Proving Temple's hypothesis for ¹Σ⁺, ³Σ⁺ and ³Π in He₃H₂⁶⁺ (line, R = 1.5 bohr)

Two electrons move in the continuum around fixed nuclei: He(1), He(2), H(1), H(2) and He(3) lie on a line in that order, with spacing R, where R = 1.5. In atomic units Ĥ = h₁ + h₂ + 1/r₁₂, with h = −∇²/2 − 2/r_He(1) − 2/r_He(2) − 1/r_H(1) − 1/r_H(2) − 2/r_He(3). Energies omit the nuclear repulsion, 1/1.5 + 2·2/1.5 + 4/1.5 + 3·2/3 + 2/4.5 + 4/4.5 + 4/6 = 10. The point group is C∞v, of whose rotations about the z axis only multiples of 45° are used to sort the states. In each of the sectors ¹Σ⁺ (totally symmetric), ³Σ⁺ and ³Π (transforming like x), the levels are E₀ ≤ E₁ ≤ …, with each multiplet counted once. How much repulsion must a bound on E₁ keep for Temple's inequality to bound E₀?

Bounds are rounded outwards (lower ones and ρ down, upper ones up). Gaps and widths come from the printed numbers, and the gaps are rounded up.

For a normalized ψ of K symmetrized correlated Gaussians, λ = ⟨Ĥ⟩ is an upper bound and r = (Ĥ − λ)ψ is the residual. If λ < ρ ≤ E₁, then (Ĥ − E₀)(Ĥ − ρ) ≥ 0, which gives Temple's E₀ ≥ λ − ‖r‖²/(ρ − λ). Even with half its kinetic energy, h is certified to stay above −8.7. So with T the electrons' kinetic energy and any s > 0, Ĥ + c ≥ (T + s)/2 for c = 17.4 + s/2. Dividing the product by Ĥ + c discounts the residual's short wavelengths, and gives the weighted bound E₀ ≥ λ − μ(ρ + c)/(ρ − λ) for a certified μ ≥ 2⟨r|(T + s)⁻¹|r⟩. Both norms are rounded up far enough to cover the rounding of λ.

The states of h below −1.43 are counted by the eigenvalues above 1 of its Birman–Schwinger kernel. Expanding that in 3250 Sturmians, with a bound on the rest, shows that eigenvalue number 25 is at most 0.992, so there are only 24: 10×σ + 5×π + 2×δ. Gaussian orbitals |i⟩ approximate those, and 3×σ + 3×π more, marked °, allow for correlation. Bounds on their residuals prove h ≥ Σ eᵢ|i⟩⟨i| − 1.43(1 − P), where P projects on all 33. These are the main ones used below, with their radius about the centre of charge, their mean inverse distance from each kind of centre (which shows where they sit) and their e:

orbital | √⟨r²⟩ | ⟨1/r_He(1)⟩ | ⟨1/r_He(2)⟩ | ⟨1/r_H(1)⟩ | ⟨1/r_H(2)⟩ | ⟨1/r_He(3)⟩ | e
1σ | 1.83 | 0.94 | 1.80 | 0.61 | 0.32 | 0.21 | −4.879
2σ | 2.48 | 1.50 | 0.85 | 0.60 | 0.38 | 0.31 | −4.004
3σ | 2.96 | 0.35 | 0.34 | 0.40 | 0.80 | 1.62 | −3.899
4σ | 1.91 | 0.45 | 0.66 | 1.04 | 0.77 | 0.62 | −3.376
1π | 2.1 | 0.52 | 0.72 | 0.54 | 0.34 | 0.23 | −2.698
5σ | 2.2 | 0.36 | 0.58 | 0.78 | 0.99 | 0.70 | −2.638
2π | 2.6 | 0.35 | 0.40 | 0.49 | 0.54 | 0.41 | −2.300
3π | 3.1 | 0.40 | 0.40 | 0.42 | 0.42 | 0.43 | −1.984
8σ | 3.7 | 0.56 | 0.50 | 0.36 | 0.29 | 0.28 | −1.813
4π | 3.5 | 0.35 | 0.44 | 0.35 | 0.31 | 0.29 | −1.651
10σ | 3.5 | 0.33 | 0.48 | 0.42 | 0.41 | 0.43 | −1.466
6π° | 2.8 | 0.47 | 0.50 | 0.47 | 0.46 | 0.39 | −1.319

Without repulsion a configuration has its bare energy, the sum of its e. A state with an electron outside P is only known to lie above −4.879 − 1.43 = −6.309, a ceiling on every bound from these orbitals. Bazley's projection restores part of the repulsion: by Cauchy–Schwarz, 1/r₁₂ is at least the operator that is (Q r₁₂ Q)⁻¹ on a set Q of configurations and 0 elsewhere, so that replacement lowers every level. A bound is set either by an eigenvalue of the matrix inside Q or by something left outside. Q starts from the lowest two configurations. Each later step adds the lowest one outside if that holds the bound down, and otherwise the one that gains most at that step. The first few give a certificate: with their bare energies D on a diagonal and a rounded matrix M ≥ Q r₁₂ Q, completing squares in D + M⁻¹ − x leaves as many negative ones as there are eigenvalues below x. That is done with the exact M⁻¹ and shown rounded, without terms under 0.0005, and rounding M and x can leave it a little below the table's row for the same configurations. The conclusions use each table's last row, and not these short certificates. Each table also shows how far below λ the two bounds on E₀ fall with that ρ, rounded up.

¹Σ⁺ has 13·14/2 (σ⊗σ) + 8·9/2 (π⊗π) + 2·3/2 (δ⊗δ) = 130 configurations. With K = 256 (45 s), λ = −8.76747, ‖r‖² = 0.205, s = 5, c = 19.9 and μ = 2.95×10⁻⁵.

added to Q | its bare energy | ρ set by | ρ | ρ − λ | Temple gap | weighted gap
nothing |  | 1σ 2σ | −8.883 | −0.11553 | no bound | no bound
(1σ)² | −4.879 − 4.879 = −9.758 | 1σ 2σ | −8.883 | −0.11553 | no bound | no bound
1σ 2σ | −4.879 − 4.004 = −8.883 | 1σ 3σ | −8.778 | −0.01053 | no bound | no bound
1σ 3σ | −4.879 − 3.899 = −8.778 | Q's matrix | −8.563 | 0.20447 | 1.01 | 0.00164
1σ 4σ | −4.879 − 3.376 = −8.255 | Q's matrix | −8.559 | 0.20847 | 0.984 | 0.00161
2σ 3σ | −4.004 − 3.899 = −7.903 | Q's matrix | −8.556 | 0.21147 | 0.970 | 0.00159
2σ 4σ | −4.004 − 3.376 = −7.380 | Q's matrix | −8.555 | 0.21247 | 0.965 | 0.00158
all 130 |  | Q's matrix | −8.553 | 0.21447 | 0.956 | 0.00157

In this order it takes three configurations to lift ρ above λ. For the first three, with x = −8.563:

rows of M | rows of M⁻¹, to four decimals | diagonal of D + M⁻¹ − x
1.199  −0.100  −0.122 | 0.8446  0.0775  0.0407 | −0.3504
−0.100  1.544  −0.864 | 0.0775  0.7396  0.1553 | 0.4196
−0.122  −0.864  4.176 | 0.0407  0.1553  0.2728 | 0.0578

The quadratic form is about 0.420(v₂ + 0.185v₁ + 0.370v₃)² − 0.365(v₁ − 0.033v₃)² + 0.0007v₃². Outside Q nothing is below 1σ 4σ at −8.255, so E₁ ≥ −8.563.

³Σ⁺ has 13·12/2 (σ⊗σ) + 8·7/2 (π⊗π) + 2·1/2 (δ⊗δ) = 107 configurations. With K = 256 (56 s), λ = −8.53899, ‖r‖² = 0.266, s = 5, c = 19.9 and μ = 3.71×10⁻⁵.

added to Q | its bare energy | ρ set by | ρ | ρ − λ | Temple gap | weighted gap
nothing |  | 1σ 3σ | −8.778 | −0.23901 | no bound | no bound
1σ 2σ | −4.879 − 4.004 = −8.883 | Q's matrix | −8.403 | 0.13599 | 1.96 | 0.00314
1σ 3σ | −4.879 − 3.899 = −8.778 | Q's matrix | −8.335 | 0.20399 | 1.31 | 0.00211
2σ 4σ | −4.004 − 3.376 = −7.380 | Q's matrix | −8.326 | 0.21299 | 1.25 | 0.00202
2σ 5σ | −4.004 − 2.638 = −6.642 | Q's matrix | −8.320 | 0.21899 | 1.22 | 0.00197
1σ 8σ | −4.879 − 1.813 = −6.692 | Q's matrix | −8.317 | 0.22199 | 1.20 | 0.00194
2σ 10σ | −4.004 − 1.466 = −5.470 | Q's matrix | −8.316 | 0.22299 | 1.20 | 0.00193
all 107 |  | Q's matrix | −8.297 | 0.24199 | 1.10 | 0.00178

In this order it takes one configuration to lift ρ above λ. For the first three, with x = −8.329:

rows of M | rows of M⁻¹, to four decimals | diagonal of D + M⁻¹ − x
2.09  −0.71  −0.34 | 0.5182  0.0892  0.0579 | −0.0358
−0.71  4.23  −0.16 | 0.0892  0.2522  0.0215 | −0.1968
−0.34  −0.16  3.29 | 0.0579  0.0215  0.3110 | 1.2600

The quadratic form is about 1.260(v₃ + 0.046v₁ + 0.017v₂)² − 0.197(v₂ − 0.447v₁)² + 0.0009v₁². Outside Q nothing is below 1σ 4σ at −8.255, so E₁ ≥ −8.329, against the table's −8.326.

³Π has 13·8 (σ⊗π) + 8·2 (π⊗δ) = 120 configurations. With K = 256 (94 s), λ = −7.03730, ‖r‖² = 0.176, s = 5, c = 19.9 and μ = 9.21×10⁻⁵. This ψ also reaches ³Φ, which Bazley's bound puts above −6.309.

added to Q | its bare energy | ρ set by | ρ | ρ − λ | Temple gap | weighted gap
nothing |  | 1σ 2π | −7.179 | −0.14170 | no bound | no bound
1σ 1π | −4.879 − 2.698 = −7.577 | Q's matrix | −7.078 | −0.04070 | no bound | no bound
1σ 2π | −4.879 − 2.300 = −7.179 | 1σ 3π | −6.863 | 0.17430 | 1.01 | 0.00689
1σ 3π | −4.879 − 1.984 = −6.863 | Q's matrix | −6.847 | 0.19030 | 0.925 | 0.00632
1σ 4π | −4.879 − 1.651 = −6.530 | Q's matrix | −6.844 | 0.19330 | 0.911 | 0.00623
1σ 6π° | −4.879 − 1.319 = −6.198 | Q's matrix | −6.840 | 0.19730 | 0.893 | 0.00610
2σ 3π | −4.004 − 1.984 = −5.988 | Q's matrix | −6.838 | 0.19930 | 0.884 | 0.00604
all 120 |  | Q's matrix | −6.827 | 0.21030 | 0.837 | 0.00573

In this order it takes two configurations to lift ρ above λ. For the first three, with x = −6.849:

rows of M | rows of M⁻¹, to four decimals | diagonal of D + M⁻¹ − x
2.01  −0.37  0.13 | 0.5083  0.0570  −0.0045 | −0.2197
−0.37  3.23  −0.89 | 0.0570  0.3402  0.0874 | 0.0102
0.13  −0.89  3.38 | −0.0045  0.0874  0.3190 | 0.3050

The quadratic form is about 0.305(v₃ − 0.015v₁ + 0.286v₂)² − 0.220(v₁ − 0.265v₂)² + 0.0006v₂². Outside Q nothing is below 2σ 1π at −6.702, so E₁ ≥ −6.849, against the table's −6.847.

Below, E₀ is enclosed by λ and the smallest gap. Separate Ritz calculations bound E₁ from above. The width of E₀'s enclosure is given relative to the ionization energy (the ion's ground energy, from a separate trial function, less this level's upper bound: −4.877 + 8.767 = 3.890 for ¹Σ⁺, −4.877 + 8.538 = 3.661 for ³Σ⁺, −4.877 + 7.037 = 2.160 for ³Π).

sector | leading configurations of E₀ → E₁ (uncertified) | E₀ | width | E₁ | E₁ − E₀
¹Σ⁺ | (1σ)² (91%) → 1σ 3σ (84%) | [−8.76904, −8.76747] | 0.040% | [−8.553, −8.533] | [0.214, 0.237]
³Σ⁺ | 1σ 3σ (83%) → 1σ 2σ (82%) | [−8.54077, −8.53899] | 0.049% | [−8.297, −8.275] | [0.241, 0.266]
³Π | 1σ 1π (86%) → 1σ 2π (78%) | [−7.04303, −7.03730] | 0.27% | [−6.827, −6.814] | [0.210, 0.230]

The lowest triplet is ³Σ⁺, as the same methods give ³Π ≥ −7.04303, ³Δ ≥ −6.359 and at least −6.309 in every other sector.